28 spin-polarized electrons on Haldane's sphere at 2l = 35 with Coulomb repulsion in the n = 1 level

N = 28 spin-polarized electrons share the 36 orbitals of one Landau level on a sphere, a finite shell with l = 35/2. That is the value 2l = (5/4) N of the conjugate Laughlin ν = 4/5 state. With n_m the number of pairs of angular momentum 2l − m (m odd), and Haldane's pseudopotentials V_m as coefficients,
H = 0.4482 n₁ + 0.3474 n₃ + 0.2595 n₅ + 0.2196 n₇ + 0.1955 n₉ + 0.1791 n₁₁ + 0.1671 n₁₃ + 0.1581 n₁₅ + 0.151 n₁₇ + 0.1455 n₁₉ + 0.141 n₂₁ + 0.1374 n₂₃ + 0.1346 n₂₅ + 0.1324 n₂₇ + 0.1307 n₂₉ + 0.1295 n₃₁ + 0.1288 n₃₃ + 0.1285 n₃₅.
These are the rounded values for 1/r (in units of e²/εℓ) in the n = 1 Landau level, with r the chord in magnetic lengths ℓ and radius √(33/2). There is no neutralizing background. Bound the ground-state energy E.

Bounds are rounded outwards (lower ones down, upper ones up), and the certificate's constant down. Gaps come from the printed numbers, and the shares of the excess are rounded to sum to 100%.

The 18 numbers n_m ≥ 0 sum to 378. Spread evenly over the pair states they give 84.972, the mean energy of all 3.0×10⁷ states. The occupations 110011111111111111000001111111111110 of the L_z orbitals give E ≤ 84.256. An unrestricted determinant (0.3 s) gives E ≤ 84.067. Gaps to the best upper bound are given as shares of the 0.905 gained below that mean.

Minimizing ⟨H⟩ over mean n_m, under conditions that every state obeys, bounds E from below. The rank-k density multipole has the square G_k = 28 + 2 Σ R_k(m) n_m ≥ 0, where the 6j symbol in R_k(m) = 36(−1)^m{35/2 35/2 35−m; 35/2 35/2 k} makes it a polynomial in x = (35 − m)(36 − m)/647.5 − 1: R₁ = x, R₂ = (3885 x² + 6 x − 1295)/2584. The eight holes form h_m = n_m − (5/9) w_m ≥ 0 pairs in a channel of w_m states, so n₁ ≥ 115/3, n₃ ≥ 325/9, n₅ ≥ 305/9 and so on.
With G₁ alone, the minimum 69.129 has n₉ ≈ 87.16 and n₁₁ ≈ 290.84, where R₁ ≈ 0.084, −0.073 and G₁ = 0. Dually, with rounded multipliers, every V_m ≥ 0.1867 + 0.1041 R₁, and Σ R_k n_m ≥ −14, so E ≥ 378·0.1867 − 14·0.1041 ≥ 69.115.
With G₁ and G₂ alone, the minimum 76.058 has n₅ ≈ 39.10, n₇ ≈ 245.48 and n₃₅ ≈ 93.42, where R₂ ≈ −0.214, −0.404, 1.000 and G₁ = G₂ = 0. Dually, again with rounded multipliers, every V_m ≥ 0.2091 + 0.1485 R₁ + 0.0677 R₂, so E ≥ 378·0.2091 − 14·0.2162 ≥ 76.013.
With G₁, …, G₃ alone, the minimum 81.582 has n₁ ≈ 22.18, n₅ ≈ 176.69, n₁₉ ≈ 118.72 and n₂₁ ≈ 60.41, where R₃ ≈ 0.225, −0.450, 0.385, 0.246 and G₁ = G₂ = G₃ = 0.
With G₁, …, G₄ alone, the minimum 82.872 has n₁ ≈ 38.23, n₅ ≈ 134.41, n₁₅ ≈ 90.94, n₁₇ ≈ 78.93 and n₃₅ ≈ 35.49, where R₄ ≈ −0.082, −0.194, −0.015, −0.240, 1.000 and G₁ = G₂ = G₃ = G₄ = 0.
Each row gives the bound, and the multipole that its minimum violates most, both from unrounded n_m.
conditions | E ≥ | gap | worst multipole | time
G_k, k ≤ 1 | 69.129 | 1651% | G₂ = −344 | <1 ms
G_k, k ≤ 2 | 76.058 | 885% | G₃ = −363 | 1 ms
G_k, k ≤ 3 | 81.582 | 275% | G₄ = −189 | 3 ms
G_k, k ≤ 4 | 82.872 | 132% | G₂₉ = −122 | 1 ms
G_k, k ≤ 5 | 83.043 | 113% | G₈ = −113 | 2 ms
G_k, k ≤ 6 | 83.043 | 113% | G₈ = −113 | 5 ms
G_k, k ≤ 8 | 83.053 | 112% | G₉ = −200 | 4 ms
G_k, k ≤ 10 | 83.534 | 59% | G₁₁ = −80 | 8 ms
G_k, k ≤ 12 | 83.629 | 48% | G₁₅ = −86 | 7 ms
G_k, k ≤ 16 | 83.634 | 48% | G₁₇ = −61 | 10 ms
G_k, k ≤ 20 | 83.652 | 46% | G₂₄ = −19 | 20 ms
G_k, k ≤ 28 | 83.661 | 45% | G₃₃ = −4.8 | 70 ms
G_k, k ≤ 35 | 83.666 | 44% | all ≥ 0 | 90 ms
all G_k, holes | 83.882 | 20% | all ≥ 0 | 0.1 s
Onsager's choice, subtracting the potential's own multipole expansion, gives 82.561 (gap 166%).

A rounded certificate for the full linear program subtracts
0.06809 G₁ + 0.03108 G₂ + 0.00952 G₃ + 0.00079 G₇ + 0.00037 G₂₀ + 0.0787 h₁ + 0.04367 h₃ + 0.00454 h₅ + 0.00017 h₁₁ + 0.00021 h₁₃ + 0.0002 h₁₇ + 0.00013 h₁₉ + 0.00118 h₂₇ + 0.00211 h₂₉ + 0.00383 h₃₁ + 0.00543 h₃₃ + 0.00514 h₃₅
from H, leaving the constant 1.751705 and pair energies ≥ 0.217260. So E ≥ 378·0.217260 + 1.751705 ≥ 83.875. The best trial state's excess of 0.192 over that sits, by unrounded values, in h₃ (28%), G₂ (21%), G₁ (16%), G₃ (11%), h₅ (9%) and h₁ (5%), with the other 10% in smaller terms. The unrounded certificate, which isn't printed, proves the stronger 83.882.

For cubic O, O†O + OO† has no three-body part, so it constrains the n_m too. Its positivity for O = a†a†a† (T1: 48 blocks up to 6×6, 80 ms) leaves the bound as it is. Adding O = a†a†a (T2: 52 blocks up to 18×18, 0.3 s) gives 83.927 (gap 15%). In all, 83.927 ≤ E ≤ 84.067, with the lower bound from the run with T2, whose own certificate isn't printed.

The mean n_m for m ≤ 19 at each optimum, and the structure factor from all the unrounded n_m (uncertified):
m | x | spread evenly | linear program | + T1, T2 | best trial
1 | 0.84 | 41.40 | 38.33 | 38.33 | 38.45
3 | 0.63 | 39.00 | 36.11 | 36.11 | 37.36
5 | 0.44 | 36.60 | 33.89 | 37.74 | 37.59
7 | 0.25 | 34.20 | 46.44 | 38.88 | 36.53
9 | 0.08 | 31.80 | 31.27 | 33.03 | 33.21
11 | −0.07 | 29.40 | 27.22 | 28.93 | 29.43
13 | −0.22 | 27.00 | 25.00 | 25.89 | 26.37
15 | −0.35 | 24.60 | 24.24 | 23.44 | 23.91
17 | −0.47 | 22.20 | 20.56 | 21.66 | 21.71
19 | −0.58 | 19.80 | 18.33 | 19.81 | 19.69
G_k/28 for k = 1, …, 12, linear program: 0, 0, 0, 0.24, 0.91, 0.17, 0, 0.18, 0.27, 0.70, 0.31, 0.01.
+ T1, T2: 0.00, 0.01, 0.04, 0.29, 0.67, 0.24, 0.18, 0.20, 0.28, 0.35, 0.31, 0.28.
Best trial: 0.02, 0.05, 0.08, 0.28, 0.52, 0.23, 0.26, 0.26, 0.28, 0.31, 0.28, 0.28.

Adding ⟨H⟩ ≤ 84.067 and extremizing each quantity proves that every ground state has 38.33 ≤ ⟨n₁⟩ ≤ 40.01, 36.11 ≤ ⟨n₃⟩ ≤ 39.24, 0.84 ≤ ⟨G₅⟩ ≤ 22.66 and G₁ ≤ 1.94. As L(L + 1) = 323.75 G₁, its angular momentum is L ≤ 24, out of a possible 112.